E⊗e Jahn–Teller model with spin–orbit splitting and split frequencies: third level of a sector

A doublet (σz = ±1, σ₊ = σ₋† = |↑⟩⟨↓|) couples to the two circular components a and b of an untruncated vibration. In units of a's quantum,
H = a†a + 0.75b†b + 0.1σz + 0.8(aσ₊ + a†σ₋) + 0.8(b†σ₊ + bσ₋).
Enclose the third-lowest eigenvalue E among the states that H connects to |0,0,↓⟩ (no quanta in a, none in b).

Bounds are rounded outwards (lower ones down, upper ones up). Gaps come from the printed numbers.

aσ₊ annihilates |0,0,↓⟩, and b†σ₊ and a†σ₋ alternately generate |0,0,↓⟩, |0,1,↑⟩, |1,1,↓⟩, |1,2,↑⟩, |2,2,↓⟩, …. In this chain d(n) = ⟨n|H|n⟩ and β(n) = ⟨n−1|H|n⟩², counting sites from 0.
|j,j,↓⟩: d(2j) = j + 0.75j − 0.1 = 1.75j − 0.1, β(2j) = 0.64j.
|j,j+1,↑⟩: d(2j+1) = j + 0.75(j+1) + 0.1 = 1.75j + 0.85, β(2j+1) = 0.64(j+1).
Thus d = −0.1, 0.85, 1.65, 2.6, 3.4, 4.35, 5.15, 6.1, … and β = 0, 0.64, 0.64, 1.28, 1.28, 1.92, 1.92, 2.56, ….

For any weight q > 0, a link can lower the energy by at most qψ(n)² + (β/q)ψ(n−1)², by a completed square. So H ≥ diag R, with R(n) = d(n) − q(n) − β(n+1)/q(n+1) and q(0) = 0. For the tail, q(2j) = 0.64j and q(2j+1) = 0.64(j+1) give
R(2j) = 1.75j − 0.1 − 0.64j − 1 = 1.11j − 1.1,
R(2j+1) = 1.75j + 0.85 − 0.64(j+1) − 1 = 1.11j − 0.79.
Beyond site 8, R(n) ≥ R(9) = 3.65 ≥ x = 1.373, so there the pivots of H − x, eliminated inwards by p(n) = d(n) − x − β(n+1)/p(n+1), are at least q(n). From q(9) = 3.2, rounding down:
p(8): 5.527 − 3.2/3.2 → 4.527
p(7): 4.727 − 2.56/4.527 → 4.161
p(6): 3.777 − 2.56/4.161 → 3.161
p(5): 2.977 − 1.92/3.161 → 2.369
p(4): 2.027 − 1.92/2.369 → 1.216
p(3): 1.227 − 1.28/1.216 → 0.174
p(2): 0.277 − 1.28/0.174 → −7.08
p(1): −0.523 + 0.64/7.08 → −0.433
p(0): −1.473 + 0.64/0.433 → 0.005
With two negative pivots, Sylvester's law of inertia allows at most two levels below x, so E ≥ 1.373.

Cutting the chain after site 8 can only raise each level (Ritz). At x = 1.375, rounding up:
p(8): 5.525 → 5.525
p(7): 4.725 − 2.56/5.525 → 4.262
p(6): 3.775 − 2.56/4.262 → 3.175
p(5): 2.975 − 1.92/3.175 → 2.371
p(4): 2.025 − 1.92/2.371 → 1.216
p(3): 1.225 − 1.28/1.216 → 0.173
p(2): 0.275 − 1.28/0.173 → −7.123
p(1): −0.525 + 0.64/7.123 → −0.435
p(0): −1.475 + 0.64/0.435 → −0.003
Three are negative, so E < 1.375.

Likewise, with more digits and enough sites to converge, for levels 1 to 4:
level | uncoupled | lower | upper
1 | −0.1 | −0.6525 | −0.6524
2 | 0.85 | 0.4492 | 0.4493
3 | 1.65 | 1.3740 | 1.3741
4 | 2.6 | 2.1395 | 2.1396
Levels 3 and 4 stay at least 0.765 apart.

Levels 2 to 4 have the mean spacing D ≈ 0.845. Each row is a separate certificate, whose pivots keep more digits than the worked ones.
last site kept | lower (pivots) | upper (chain cut there) | gap/D | time
2 | 0.32 (tail) | 2.23 | 2.3 | 3 ms
3 | 1.12 (tail) | 1.67 | 0.65 | 4 ms
5 | 1.342 | 1.404 | 0.073 | 4 ms
7 | 1.3730 | 1.3749 | 0.0022 | 3 ms
9 | 1.374064 | 1.374082 | 2.1e-5 | 3 ms
11 | 1.374074312 | 1.374074385 | 8.6e-8 | 4 ms
(tail): set by the least R further out.

The uncertified eigenvector's largest weights are 40% on |0,1,↑⟩, 22% on |1,2,↑⟩ and 19% on |2,2,↓⟩, with ⟨a†a⟩ ≈ 0.762, ⟨b†b⟩ ≈ 1.44 and ⟨σz⟩ ≈ 0.358.